Diffusion coefficient of an exclusion process whose hops depend on four neighbours

Each site of an infinite chain is empty (0) or holds a particle (1). Strings of adjacent sites change at these rates:
001000 ⇌ 000100: 2 both ways
001001 ⇌ 000101: 3 both ways
001010 ⇌ 000110: 3 both ways
001011 ⇌ 000111: 1 both ways
011000 ⇌ 010100: 3 both ways
011001 ⇌ 010101: 1 both ways
011010 ⇌ 010110: 1 both ways
101000 ⇌ 100100: 3 both ways
101001 ⇌ 100101: 1 both ways
101010 ⇌ 100110: 1 both ways
111000 ⇌ 110100: 1 both ways
111011 ⇌ 110111: 5 both ways
In equilibrium the sites are independent, and 0, 1 have probabilities 3/4, 1/4. Particles are conserved, so there is no gap: if nothing else is conserved, hydrodynamics predicts that a wave of small wave number k relaxes at the rate Dk². Bound the Green–Kubo coefficient D.

Bounds are rounded outwards (lower ones down, upper ones up). Percentages come from the printed bounds, and the one after “at least” is rounded down.

The density is 1/4, and the particle number's variance per site is χ = 3/16. By the Varadhan–Spohn formula, Dχ is the infimum of ΣPc(d + δG)². The sum is over the forward moves, of probability P, rate c and particle displacement d, and δG is the change in any weighted count G of local patterns. G = 0 gives Dχ ≤ (243/4096)(2) + (81/4096)(3) + (81/4096)(3) + (27/4096) + (81/4096)(3) + (27/4096) + (27/4096) + (81/4096)(3) + (27/4096) + (27/4096) + (27/4096) + (3/4096)(5) = 1635/4096, so D ≤ 545/256.

Upper bounds. Let N count a pattern, with * for any site. Scaling one count optimally removes b²/A, where b = ΣPc·d·δG and A = ΣPc·δG². For G = N(1*111) − N(111*1), the flux Pc, in units of 1/524288, splits by (d, δG) as (1, −1): 3024, (1, 0): 199965, (1, 1): 5670, (1, 2): 621. The distinct gains from a pattern of up to 5 sites that contains no 0, alone or less its mirror image:
G | b | A | D ≤
N(1**11) | −405/65536 | 0.06255 | 2.126
N(1*111) | 243/65536 | 0.009819 | 2.122
N(1**11) − N(11**1) | −405/32768 | 0.09687 | 2.121
N(1*111) − N(111*1) | 243/32768 | 0.02132 | 2.116
Together, N(1*111) − N(111*1), N(1**11) − N(11**1) and N(1*11) − N(11*1) have A = [[0.02132,0.01282,243/16384], [0.01282,0.09687,−891/32768], [243/16384,−891/32768,405/4096]] and b = (243/32768, −405/32768, 0). The weights −A⁻¹b = (−0.613, 0.254, 0.162) remove b·A⁻¹b, and give D ≤ 2.088.

Lower bounds. Take other reversible rates a, of either sign, on the same moves, such that forward minus backward rates in a window equal h(window less its last site) − h(window less its first). Then ΣPa·δG = 0 for every G, and Cauchy–Schwarz gives Dχ ≥ (ΣPad)²/Σ(Pa²/c).
With each rule padded to 6 sites, take a = 9 for 001000→000100, 6 for 001001→000101, 8 for 001010→000110, 3 for 001011→000111, 8 for 011000→010100, 5 for 011001→010101, 5 for 011010→010110, 6 for 101000→100100, 3 for 101001→100101, 5 for 101010→100110, 3 for 111000→110100, −5 for 111011→110111. Then h = 9[**1**] − 3[**1*1] − [**11*] − 2[**111] + 3[*1**1] − 2[*1*1*] + 2[*1*11] − [*11**] − 2[*111*] + 3[1**1*] − 3[1*1**] + 2[11*1*] − 2[111**], where brackets test a pattern. So Dχ ≥ (159/128)²/(36021/8192), and D ≥ 1.871.

Optimizing over all patterns, or all such rates, within a window:
sites | independent choices of a | D ≥ | D ≤ | seconds
2 | – | – | 2.129 | <0.01
3 | – | – | 2.129 | <0.01
4 | – | – | 2.129 | <0.01
5 | – | – | 2.088 | <0.01
6 | 2 | 1.871 | 2.033 | 0.03
7 | – | – | 2.027 | 0.1
8 | 4 | 1.918 | 2.024 | 0.7
10 | 15 | 1.964 | – | 1

So 1.964 ≤ D ≤ 2.024, a width of 3.0% of the upper bound. The uncorrelated estimate G = 0 is too high by at least 5.1%. With the same rates at other densities (a on 8 sites, G on 7):
density | bound from G = 0 | D ≥ | D ≤
1/28 | 2.121 | 2.098 | 2.115
1/10 | 2.237 | 2.141 | 2.204
1/2 | 1.563 | 1.019 | 1.232
3/4 | 1.942 | 0.4905 | 1.335